Bounds on the magnetization curve of the spin-1 Heisenberg antiferromagnet on the simplex-decorated diamond lattice, J = (1, 1)

Spins 1 sit on the infinite diamond lattice with every site replaced by a fully connected group of sites, one for each of its bonds. Its 3D cell has eight sites (A1 to A8), and A4(1,0,0) is A4 shifted by (1,0,0) cells. Each cell's 16 bonds form two symmetry classes:
class 1, J₁ = 1: A1–A2, A1–A6, A1–A8, A2–A6, A2–A8, A3–A4, A3–A5, A3–A7, A4–A5, A4–A7, A5–A7, A6–A8 (making tetrahedra)
class 2, J₂ = 1: A1–A3, A2–A4(1,0,0), A5–A8(0,0,1), A6–A7(0,1,0) (making dimers)
H = Σ J Sᵢ·Sⱼ − h Σ Sᶻᵢ counts each bond once, with ħ = 1. Bound the ground-state energy per site e at every h ≥ 0, and the field h* at which all spins become polarized.

Decimal bounds and ranges are rounded outwards (lower ends down, upper ends up). Gaps come from the rounded bounds.

Let c₁, c₂ be the mean of ⟨S·S⟩ over each class, and m that of ⟨Sᶻ⟩. Then e = (3/2)c₁ + (1/2)c₂ − hm. A piece with total spin T has Tᶻ ≤ T, so any rising line under its levels, plotted against T, is an operator inequality in Tᶻ. Averaged over the piece's symmetry copies, it holds for these means in any state. S₁, S₂, … are a piece's spins as listed, and a sum of spins shares its letter with its quantum number.

The bond A1–A2 has levels −2, −1, 1 at T = 0, 1, 2, so c₁ ≥ max[−2, 2m − 2, 4m − 3].
The bond A1–A3 likewise gives c₂ ≥ max[−2, 2m − 2, 4m − 3].
(a) On the tetrahedron {A1, A2, A6, A8}, T = S₁+S₂+S₃+S₄ gives S₁·S₂ + S₁·S₃ + S₁·S₄ + S₂·S₃ + S₂·S₄ + S₃·S₄ = (1/2)T(T+1) − 4. Its lowest level for each T is −4, −3, −1, 2, 6 at T = 0, 1, 2, 3, 4, and Tᶻ averages to 4m. So
  6c₁ ≥ max[−4, 4m − 4, 8m − 5, 12m − 7, 16m − 10].
(b) On the 5-site piece {A1, A3, A2, A6, A8}, K = S₃+S₄+S₅, L = S₂+K and T = S₁+L give 2S₁·L + S₃·S₄ + S₃·S₅ + S₄·S₅ = T(T+1) − L(L+1) + (1/2)K(K+1) − 5. Its lowest level for each T is −7, −8, −8, −7, 1, 11 at T = 0, 1, 2, 3, 4, 5, and Tᶻ averages to 5m. So
  9c₁ + 2c₂ ≥ max[−8, 5m − 10, 40m − 31, 50m − 39].

Minimizing e under these, with c₁ ≤ 1, c₂ ≤ 1 and |m| ≤ 1, gives a broken line:
h | optimal c₁, c₂ | optimal m | e ≥
0 to 1/3 | −4/9, −2 | 0 | −5/3
1/3 to 2 | −8/15, −8/5 | 1/5 | −8/5 − (1/5)h
2 to 3 | −1/2, −3/2 | 1/4 | −3/2 − (1/4)h
3 to 5 | −1/6, −1 | 1/2 | −3/4 − (1/2)h
5 to 6 | 1/3, 0 | 3/4 | 1/2 − (3/4)h
above 6 | 1, 1 | 1 | 2 − h
As e is concave in h, and its slope is at least −1, only the corners need proof, each by a positive combination of the inequalities. For example:
  h = 0: e = (1/6)c₂ + (1/6)(9c₁ + 2c₂) ≥ −1/3 − 4/3 = −5/3
  h = 3: e = (1/2)(c₂ − 2m) + (1/2)(3c₁ − 4m) ≥ −1 − 5/4 = −9/4
  h = 6: e = (1/2)(c₂ − 4m) + (1/2)(3c₁ − 8m) ≥ −3/2 − 5/2 = −4

Trial states give upper bounds. In the cone state the spins have azimuth 0° at A1, 0° at A2, 180° at A3, 180° at A4, 0° at A5, 180° at A6, 0° at A7, 180° at A8 in every cell, and one polar angle θ. So e ≤ −sin²θ + 2 cos²θ − h cos θ, which is least at cos θ = (1/6)h, up to 1.
State 1 has A1, A2, A5 and A7 down and the rest up: c₁ = −1/3, c₂ = −1 and m = 0, so e ≤ −1.
State 2 has all spins up: c₁ = 1, c₂ = 1 and m = 1, so e ≤ 2 − h.

The pieces are added one at a time below. Gaps are relative to 1.000, the size of the trial energy at h = 0. The last column is what the inequalities allow once e is at most the trial energy, before that is rounded.
h | e ≥ from bonds | with (a) | with (b) | e ≤ | gap | m over its saturated value
0 | −4.000 | −2.000 | −1.667 | −1.000 (state 1) | 67% | ≤ 0.42
1 | −4.000 | −2.000 | −1.800 | −1.083 (cone) | 72% | ≤ 0.55
2 | −4.000 | −2.000 | −2.000 | −1.333 (cone) | 67% | ≤ 0.64
3 | −4.000 | −2.250 | −2.250 | −1.750 (cone) | 50% | 0.03 to 0.75
4 | −4.000 | −2.750 | −2.750 | −2.333 (cone) | 42% | 0.18 to 0.84
5 | −4.500 | −3.250 | −3.250 | −3.083 (cone) | 17% | 0.41 to 0.92

Above h = 6 the lower bound equals the polarized state's energy, so h* ≤ 6. The cone is lower than that state up to h = 6. So h* = 6 exactly.